A nuclear rotor with a frozen quasiparticle at spin 61/2: bounds from sums of squares

A rigid core with rotational constants a_k = 1, 4, 4 carries a fixed angular momentum j = (0, 0, 11/2). Its energy is Σ a_k (S_k − j_k)², less the constant 121. On the 62 states of S = 61/2, with [S_x, S_y] = iS_z,
H = S_x² + 4 S_y² + 4 S_z² − 44 S_z.
Bound the lowest eigenvalue E.

Bounds are rounded outwards (lower ones down, upper ones up). Gaps and percentages come from the printed numbers, unless stated otherwise.

A coherent state along the unit vector n has ⟨S_x²⟩ = 915 n_x² + 15.25, so ⟨H⟩ = 915 n_x² + 3660 n_y² + 3660 n_z² − 1342 n_z + 137.25. At n = (√0.94026864, 0, 0.2444), E ≤ 888.2278. At the unrounded minimum the curvatures of ⟨H⟩/S are 169.244 and 180.000, so harmonic fluctuations would lower its 888.22778 by (√180.000 − √169.244)²/4, to 888.18636 (uncertified). With m the projection on the unrounded best n, the states m = 59/2 and 57/2 lie 175 and 344 above m = 61/2, and |⟨61/2|H|57/2⟩| ≈ 3.83. Mixing m ≥ 57/2 gives E ≤ 888.18498 and m ≥ 53/2 gives E ≤ 888.18487.

Berezin–Lieb. H is an integral over coherent-state projectors, which resolve the identity, of a function found by S_x → 31.5 n_x and S_x² → 31.5·32 n_x² − 15.75. So E is at least that function's minimum on the sphere. The function is 1008 n_x² + 4032 n_y² + 4032 n_z² − 1386 n_z − 141.75. Adding −1008 (n² − 1) and completing squares, E ≥ −141.75 + 1008 − 693²/3024 ≥ 707.4375.

Real squares. Adding −1 times the Casimir S_x² + S_y² + S_z² = 960.75 gives H − 960.75 = 3 S_y² + 3 S_z² − 44 S_z. Completing each square, E ≥ 960.75 − 22²/3 ≥ 799.4166. Equality would need the sharp values S_y = 0 and S_z ≈ 7.33, against ΔS_x ΔS_y ≥ |⟨S_z⟩|/2 ≈ 3.665.

Complex squares are positive too, and bring in the commutators:
A = 0.00005 S_x + 0.0122 iS_y, A†A = 0.0000000025 S_x² + 0.00014884 S_y² − 0.00000061 S_z,
B = 3.00005 S_z − 21.9939, B†B = 9.0003000025 S_z² − 131.96559939 S_z + 483.73163721.
With −0.99995 times the Casimir,
H − 960.7019625 = 0.00005 S_x² + 3.00005 S_y² + 3.00005 S_z² − 44 S_z = A†A/0.00005 + B†B/3.00005 + r S_y² − 21.9939²/3.00005,
where r = 3.00005 − 0.0122²/0.00005 ≈ 0.023 > 0. So E ≥ 960.7019625 − 21.9939²/3.00005 ≥ 799.4607.

Diagonalization gives E ≤ 888.184866, which is about 0.0429 below the best coherent state's 888.22778. Gaps are shares of that 0.0429. The ground state's unrounded moments give ⟨A†A/0.00005⟩ ≈ 44, ⟨B†B/3.00005⟩ ≈ 44 and ⟨r S_y²⟩ ≈ 0.34. The harmonic estimate is too high by 3.5%. The best sums of squares of polynomials of degree d in the spin give these bounds, beside the (uncertified) moments of their dual solutions. Each row has its own certificate, which isn't printed, so d = 1 can beat the rounded squares above.
d | operators | E ≥ | gap | ⟨S_x²⟩ | ⟨S_y²⟩ | ⟨S_z²⟩ | ⟨S_z⟩ | time
1 | 4 | 799.461123 | 206815% | 906.99 | 0.01 | 53.75 | 7.33 | 20 ms
2 | 9 | 888.177122 | 18% | 875.52 | 14.73 | 70.50 | 7.46 | 60 ms
3 | 16 | 888.184865 | 0.0023% | 875.53 | 14.78 | 70.44 | 7.46 | 0.2 s
exact | – | 888.184865 | – | 875.53 | 14.78 | 70.44 | 7.46 | –

For other spins, with the linear terms multiplied by S/30.5, the energy, that scale and each method's gap are below. The row S = 61/2 uses the figures above, and the others unrounded ones.
S | E ≤ | scale | Berezin–Lieb | real squares | d = 1 | d = 2
15/2 | 75.7838 | 0.0140 | 334578% | 155949% | 155662% | 86%
15 | 244.6096 | 0.0231 | 391062% | 188643% | 188457% | 39%
61/2 | 888.1849 | 0.0429 | 421323% | 206919% | 206815% | 18%
61 | 3314.2512 | 0.0822 | 436130% | 216086% | 216031% | 8.8%